Is the CCSD density matrix that of any state? Thiourea (CH₄N₂S) with C–S at 2 Å, (8e, 8o)

The model geometry is C2, with these bond lengths in Å: each C–N 1.36; C–S 1.66; N1–H1, N2–H3 1.01; N1–H2, N2–H4 1.01. Angles: N2–C–N1 115°, H1–N1–C 116°, H2–N1–C 122°. Dihedrals: N2–C–N1–H1 174°, H2–N1–C–N2 19°, S–C–N1–H1 −6°. From there C–S is set to 2 Å, the pieces moving rigidly. H is the Coulomb Hamiltonian of 8 electrons in the 8 natural orbitals of a ¹A CASSCF/6-31G solution, with 16 inner orbitals (9 a, 7 b) kept full. This finite model is defined by its integrals in double precision, and its lower bounds say nothing about the continuum.

Orbitals (C2 labels; main atomic weights):
1 (a): σ(N1–H1, N2–H3); N 2p 50%, H1/H3 1s 33%
2 (b): σ(N1–H1, N2–H3); N 2p 53%, H1/H3 1s 36%
3 (b): π(C–S); S 3p 75%, C 2p 22%
4 (a): σ(C–S); S 3p 41%, C 2p 35%
5 (a): σ*(C–S); S 3p 57%, C 2p 21%
6 (b): π*(C–N, C–S); C 2p 61%, N 2p 20%
7 (a): σ*(N1–H1, N2–H3); H1/H3 1s 60%, N 2p 21%
8 (b): σ*(N1–H1, N2–H3); H1/H3 1s 58%, N 2p 27%

The determinant Φ with occupations |22220000⟩ lies at −546.5055 hartree. E is H's lowest singlet eigenvalue, in millihartree (mEh) from there, and −E will be called the correlation energy. Which positivity conditions do the CCSD moments break, and does that take the CCSD energy below E?

Energy bounds are rounded outwards (lower ones down, upper ones up), and the Hartree–Fock, MP2, CCSD and CCSD(T) energies towards E. The bounds' gaps, and the percentages that follow, come from the printed numbers.

⟨H⟩ is linear in the one- and two-electron density matrices (the moments), so its minimum under conditions that every state obeys is a lower bound, here certified in interval arithmetic. The minimizing moments are called the optimum. With annihilators a, occupations n = a†a and their total N, ⟨B†B⟩ ≥ 0 for any linear combination B of monomials aa (D), a†a† (Q) or a†a (G). For aaa (T1) or a†aa (T2), the three-electron terms cancel in ⟨B†B + BB†⟩ ≥ 0. The moments are spin-invariant, and obey the sum rules ⟨X(N − 8)⟩ = ⟨XS_z⟩ = 0 for X = 1 or a†a.

Full CI (900 ¹A functions) gives a state Ψ with the leading weights |22220000⟩ 0.938, |22111100⟩ 0.019, |22202000⟩ 0.016, |11220011⟩ 0.0078, |22020200⟩ 0.0067, |20220002⟩ 0.0022. Ψ proves E ≤ −85.425 and is numerically exact, so a lower bound's gap to that is its own slack. MP2, CCSD (iterated from the CISD amplitudes) and CCSD(T) are floating-point values for the same H, on the restricted Hartree–Fock solution that Φ relaxes to. Its HOMO–LUMO gap is 0.55 hartree. In mEh from Φ, it lies at −3.688, MP2 at −60.208, CCSD at −84.409 and CCSD(T) at −85.121.

The CCSD moments are symmetrized matrix elements between its left (Λ) and right states. They obey the sum rules and give its energy, but since the two states differ, squares need not be positive. Like the optima, they are uncertified. In this selection, n with no arrow counts both spins, and S is an orbital's spin.
rounded mean of | Ψ | CCSD | DQG+T1+T2 | DQG
n₁ | 1.984 | 1.984 | 1.984 | 1.983
n₂ | 1.982 | 1.982 | 1.982 | 1.982
n₃ | 1.963 | 1.969 | 1.961 | 1.956
n₄ | 1.943 | 1.944 | 1.942 | 1.938
n₅ | 0.055 | 0.054 | 0.056 | 0.061
n₆ | 0.039 | 0.033 | 0.040 | 0.045
n₇, n₈ | 0.017 | 0.017 | 0.017 | 0.017
a†₅↑a†₅↓a₄↓a₄↑ | −0.126 | −0.126 | −0.127 | −0.133
a†₆↑a†₆↓a₃↓a₃↑ | −0.083 | −0.071 | −0.085 | −0.090
a†₈↑a†₈↓a₂↓a₂↑ | −0.048 | −0.048 | −0.048 | −0.048
S₄·S₅ | −0.013 | −0.013 | −0.013 | −0.014
S₃·S₆ | −0.013 | −0.013 | −0.013 | −0.013

An eigenvalue is the least value of a condition's mean square over B with coefficients of norm 1. For the CCSD moments:
condition | eigenvalue | its operator B
D | −0.00012 | 0.99 a₆↓a₆↑ + …
Q | −0.00014 | 1.00 a†₃↑a†₃↓ + …
G | −0.00016 | 0.60 a†₃↑a₆↑ + 0.60 a†₃↓a₆↓ + 0.37 a†₄↑a₅↑ + 0.37 a†₄↓a₅↓ + …
T1 | −0.00004 | 0.62 a₆↑a₅↑a₃↓ + 0.55 a₆↓a₆↑a₄↑ − 0.53 a₆↓a₅↑a₃↑ + …
T2 | −0.00037 | 0.41 a†₆↑a₅↑a₃↑ − 0.39 n₅↑a₄↑ − 0.30 n₅↓a₄↑ − 0.29 n₆↓a₄↑ − 0.29 n₆↑a₄↑ + …

CCSD violates D, for example on orbitals 3 [π(C–S)], 4 [σ(C–S)], 5 [σ*(C–S)] and 6 [π*(C–N, C–S)]. Take B₁ = a₄↑a₃↑ and B₂ = a₆↑a₅↑.
rounded mean of | Ψ | CCSD
B₁†B₁ = n₃↑n₄↑ | 0.95681 | 0.95948
B₂†B₂ = n₅↑n₆↑ | 0.00382 | 0.00290
B₁†B₂ = a†₃↑a†₄↑a₆↑a₅↑ | −0.05371 | −0.05332
In the last column the cross term's size exceeds the Cauchy–Schwarz limit √(0.95948×0.00290) = 0.05275. For B = B₁ + 17B₂, ⟨B†B⟩ = 0.95948 + 289×0.00290 − 34×0.05332 = −0.01530, against 0.23465 in Ψ.

CCSD violates Q, for example on orbitals 3 [π(C–S)], 5 [σ*(C–S)] and 6 [π*(C–N, C–S)]. Take B₁ = a†₆↑a†₆↓, B₂ = a†₅↑a†₅↓ and B₃ = a†₃↑a†₃↓.
rounded mean of | Ψ | CCSD
B₁†B₁ = (1−n₆↑)(1−n₆↓) = 1 − n₆↑ − n₆↓ + n₆↑n₆↓ | 0.97087 | 0.97389
B₂†B₂ = (1−n₅↑)(1−n₅↓) = 1 − n₅↑ − n₅↓ + n₅↑n₅↓ | 0.96212 | 0.96310
B₃†B₃ = (1−n₃↑)(1−n₃↓) = 1 − n₃↑ − n₃↓ + n₃↑n₃↓ | 0.00869 | 0.00577
B₁†B₂ = a₆↓a₆↑a†₅↑a†₅↓ = a†₅↑a†₅↓a₆↓a₆↑ | 0.00688 | 0.00689
B₁†B₃ = a₆↓a₆↑a†₃↑a†₃↓ = a†₃↑a†₃↓a₆↓a₆↑ | −0.08327 | −0.07132
B₂†B₃ = a₅↓a₅↑a†₃↑a†₃↓ = a†₃↑a†₃↓a₅↓a₅↑ | −0.02449 | −0.02609
For B = 3B₁ + B₂ + 38B₃, the last column gives ⟨B†B⟩ = 9×0.97389 + 0.96310 + 1444×0.00577 + 6×0.00689 − 228×0.07132 − 76×0.02609 = −0.14247, against 1.44279 in Ψ.

CCSD violates G, for example on orbitals 3 [π(C–S)], 4 [σ(C–S)], 5 [σ*(C–S)] and 6 [π*(C–N, C–S)]. Take B₁ = a†₆↑a₃↓, B₂ = a†₅↑a₄↓ and B₃ = a†₃↑a₆↓.
rounded mean of | Ψ | CCSD
B₁†B₁ = n₃↓(1−n₆↑) = n₃↓ − n₃↓n₆↑ | 0.97090 | 0.97381
B₂†B₂ = n₄↓(1−n₅↑) = n₄↓ − n₄↓n₅↑ | 0.96120 | 0.96212
B₃†B₃ = (1−n₃↑)n₆↓ = n₆↓ − n₃↑n₆↓ | 0.00872 | 0.00569
B₁†B₂ = a†₃↓a₆↑a†₅↑a₄↓ = −a†₃↓a†₅↑a₆↑a₄↓ | −0.00519 | −0.00491
B₁†B₃ = a†₃↓a₆↑a†₃↑a₆↓ = −a†₃↑a†₃↓a₆↓a₆↑ | 0.08327 | 0.07132
B₂†B₃ = a†₄↓a₅↑a†₃↑a₆↓ = −a†₃↑a†₄↓a₆↓a₅↑ | −0.02472 | −0.02430
For B = 3B₁ − B₂ − 38B₃, the last column gives ⟨B†B⟩ = 9×0.97381 + 0.96212 + 1444×0.00569 + 6×0.00491 − 228×0.07132 − 76×0.02430 = −0.13553, against 1.45784 in Ψ.

CCSD violates T2, for example on orbitals 1 [σ(N1–H1, N2–H3)], 3 [π(C–S)], 4 [σ(C–S)], 5 [σ*(C–S)] and 6 [π*(C–N, C–S)]. Take B₁ = a†₆↓a₄↑a₃↑, B₂ = a†₃↓a₆↑a₄↑, B₃ = a†₃↓a₆↑a₁↑ and B₄ = a†₆↓a₆↑a₅↑, with {B₁†, B₃} = 0 (braces are anticommutators).
rounded mean of | Ψ | CCSD
{B₁†, B₁} = n₃↑n₄↑(1−n₆↓) + (1−n₃↑)(1−n₄↑)n₆↓ = n₆↓ + n₃↑n₄↑ − n₃↑n₆↓ − n₄↑n₆↓ | 0.954737 | 0.956488
{B₂†, B₂} = (1−n₃↓)n₄↑n₆↑ + n₃↓(1−n₄↑)(1−n₆↑) | 0.023658 | 0.021795
{B₃†, B₃} = n₁↑(1−n₃↓)n₆↑ + (1−n₁↑)n₃↓(1−n₆↑) | 0.016442 | 0.013729
{B₄†, B₄} = n₅↑n₆↑(1−n₆↓) + (1−n₅↑)(1−n₆↑)n₆↓ | 0.005870 | 0.005870
{B₁†, B₂} = [n₄↑ + (1−n₄↑)]a†₃↑a†₃↓a₆↓a₆↑ = a†₃↑a†₃↓a₆↓a₆↑ | −0.083266 | −0.071317
{B₁†, B₄} = [(1−n₆↓) + n₆↓]a†₃↑a†₄↑a₆↑a₅↑ = a†₃↑a†₄↑a₆↑a₅↑ | −0.053714 | −0.053320
{B₂†, B₃} = [(1−n₃↓)n₆↑ − n₃↓(1−n₆↑)]a†₄↑a₁↑ = −(n₃↓ − n₆↑)a†₄↑a₁↑ | −0.000248 | −0.000250
{B₂†, B₄} = [n₆↑ + (1−n₆↑)]a†₄↑a†₆↓a₅↑a₃↓ = a†₄↑a†₆↓a₅↑a₃↓ | 0.011387 | 0.010873
{B₃†, B₄} = [n₆↑ + (1−n₆↑)]a†₁↑a†₆↓a₅↑a₃↓ = a†₁↑a†₆↓a₅↑a₃↓ | 0.000471 | 0.000449
For B = B₁ − 16B₂ − 2B₃ + 39B₄, the last column gives ⟨B†B + BB†⟩ = 0.956488 + 256×0.021795 + 4×0.013729 + 1521×0.005870 + 32×0.071317 − 78×0.053320 − 64×0.000250 − 1248×0.010873 − 156×0.000449 = −0.013170, against 0.179719 in Ψ.

The lower bounds L are:
conditions | L | gap over −E | seconds
DQ | −294.056 | 244% | 0.2
DQG | −88.369 | 3.4% | 0.4
DQG+T1 | −86.644 | 1.4% | 0.8
DQG+T1+T2 | −85.732 | 0.36% | 6.4
Each comes with an identity ⟨H⟩ − L = a sum of squares, which holds for any moments that obey the sum rules. Split by condition, the certificates found give, in mEh:
certificate | moments | D | Q | G | T1 | T2 | rounding | ⟨H⟩ − L
DQ | Ψ | 93.923 | 114.707 | – | – | – | 0.001 | 208.631
DQ | CCSD | 95.110 | 114.538 | – | – | – | −0.001 | 209.647
DQG | Ψ | 0.260 | 0.260 | 2.422 | – | – | 0.002 | 2.944
DQG | CCSD | 0.371 | 0.353 | 3.236 | – | – | 0.000 | 3.960
DQG+T1 | Ψ | 0.056 | 0.025 | 1.004 | 0.134 | – | 0.000 | 1.219
DQG+T1 | CCSD | 0.162 | 0.038 | 1.807 | 0.229 | – | −0.001 | 2.235
DQG+T1+T2 | Ψ | 0.000 | 0.000 | 0.158 | 0.004 | 0.143 | 0.002 | 0.307
DQG+T1+T2 | CCSD | 0.000 | 0.000 | 0.368 | 0.013 | 0.943 | −0.001 | 1.323

CCSD is at least 1.016 mEh above E (about 1.2% of −E), although no state has its moments. CCSD(T) is at least 0.304 mEh above E (about 0.36% of −E). MP2 is at least 25.217 mEh above E (about 30% of −E).